Two qubits with YY coupling, and one mode with transverse coupling

With Pauli matrices X, Y, Z and an untruncated oscillator a, in units of a's quantum,
H = 1.5Z₁ + 3Z₂ + 0.5Y₁Y₂ + a†a + X₂(a + a†).
Bound the ground energy E from below, by sums of squares and by constraints on the ground state's moments.

Bounds are rounded outwards (lower ones down, upper ones up). Gaps and percentages come from the printed numbers, unless stated otherwise.

H is real and commutes with Z₁Z₂(−1)^(a†a). A Ritz state with up to 8 quanta gives E ≤ −4.69176903, which is S ≈ 0.164 below the uncoupled level at −4.528. Dropping the square A†A with A = X₂ + a leaves −1 + 1.5Z₁ + 3Z₂ + 0.5Y₁Y₂, so E ≥ −5.5277, a gap of 5.1 S.

Any other squares A†A may be dropped too, if what remains acts on the qubits alone. Letting A combine a, a† and qubit operators of the same symmetry gives −4.7012, closing 99% of that gap. Further terms in A, the best pair first, with the runners-up in brackets:
Z₁Z₂a and Z₁Z₂a†: −4.6930, 99.9% closed (in their place, the pair with Z₂a would reach about −4.6930 and that with X₁X₂a −4.7004).

Pruned and rounded, such a certificate is H = R + Σ Qᵢⱼvᵢ†vⱼ, with Q positive semidefinite and given by its lower triangle:
v = (X₁, iY₁, X₂, iY₂, X₁Z₂, iY₁Z₂, iZ₁Y₂, a, Z₁Z₂a, Z₁Z₂a†),
Q = [0.206; −0.194, 0.194; 0.155, −0.08, 1.336; −0.098, 0.097, −0.751, 0.737; 0.204, −0.193, 0.155, −0.098, 0.204; −0.185, 0.184, −0.002, 0.021, −0.184, 0.184; 0.117, −0.018, 0.742, 0.01, 0.116, −0.019, 1.006; 0, 0, 0, 0, 0, 0, 0, 0.001; 0.049, 0.037, 0.376, 0.279, 0.049, 0.008, 0.883, 0, 0.877; 0.049, −0.037, 0.376, −0.279, 0.049, −0.008, 0.117, 0, 0, 0.122].
Expanding reproduces H's terms with oscillators, here up to adjoints:
X₂a: 0.883 + 0.117 = 1
a†a: 0.001 + 0.877 + 0.122 = 1
X₁a: 0.008 − 0.008 = 0
iY₁a: −0.049 + 0.049 = 0
X₁Z₂a: 0.037 − 0.037 = 0
iY₁Z₂a: −0.049 + 0.049 = 0
Z₁X₂a: 0.279 − 0.279 = 0
iZ₁Y₂a: −0.376 + 0.376 = 0
What remains is R = −3.989 + 0.724Z₁ + 0.722Z₂ − 0.076(X₁X₂ − Y₁Y₂) + 0.728Z₁Z₂, whose lowest eigenvalue gives E ≥ −4.719. This short version closes 97% of the first gap.

Allowing every A that is linear in the oscillator is the same as minimizing ⟨H⟩ over moments of degree 2 with all ⟨A†A⟩ ≥ 0, and gives −4.6930. An eigenstate also has ⟨[H, O]⟩ = 0, which that optimum violates. Of the most violated cases, these four gain most, with shares from unrounded bounds:
[H, iY₁X₂a†a] = i(Y₁a − Y₁a†) + Z₂a†a + 3X₁X₂a†a − 6Y₁Y₂a†a has the mean 0.010. Imposed alone, it closes 24% of what is left.
[H, X₁X₂a²] = −2X₁a − 2X₁X₂a² + 6iX₁Y₂a² + 3iY₁X₂a² has the mean −0.030. Imposed alone, it closes 21% of what is left.
[H, iY₁X₂a²] = −2iY₁a + Z₂a² + 3X₁X₂a² − 2iY₁X₂a² − 6Y₁Y₂a² has the mean 0.022. Imposed alone, it closes 14% of what is left.
[H, Z₁X₂a] = −Z₁ − Z₁X₂a + 6iZ₁Y₂a has the mean −0.0085. Imposed alone, it closes 1.3% of what is left.
A ground state has ⟨O†[H, O]⟩ ≥ 0 as well, since O cannot lower its energy. One case limits the fourth moment:
O = a²: ⟨2X₂a†²a + 2a†²a²⟩ ≤ 0.

In the table O runs over the products whose commutator fits the degree, and ⟨Oᵢ†[H, Oⱼ]⟩ is a positive matrix.
constraints | moments | lower bound | gap/S | time
degree 2: squares | 27 | −4.6930 | 0.0075 | 10 ms
and [H, O] | 27 | −4.69196 | 0.0012 | 20 ms
and O†[H, O] | 27 | −4.69176913* | 6.1e-7 | 60 ms
degree 4: squares alone | 65 | −4.6930 | 0.0075 | 40 ms
and O†[H, O] for O = a² | 65 | −4.691783 | 8.5e-5 | 40 ms
and [H, O] | 65 | −4.6917714 | 1.4e-5 | 40 ms
and O†[H, O] | 65 | −4.69176907* | 2.4e-7 | 0.1 s
*Proved, but the solver was too inaccurate to tell whether these constraints give more.
Squares of degree 4 alone gain nothing, as their quartic terms cannot cancel. The solver's residuals are bounded with the ground state's ‖aᵏψ‖ ≤ 1, which follows from taking those powers for O. Maximizing ⟨H⟩ under the last row's constraints gives E ≤ −4.6917690 with no trial state.

With ⟨H⟩ held below the Ritz bound, the sixth row encloses these moments of the equal mixture of ground states:
moment | first row's optimum (uncertified) | proved
⟨Z₁⟩ | −0.994 | [−0.9944, −0.9943]
⟨Z₂⟩ | −0.940 | [−0.9411, −0.9410]
⟨Y₁Y₂⟩ | −0.105 | [−0.1057, −0.1056]
⟨X₂a⟩ | −0.197 | [−0.1927, −0.1926]
⟨a²⟩ | 0.197 | [0.1926, 0.1927]
⟨a†a⟩ | 0.065 | [0.0610, 0.0611]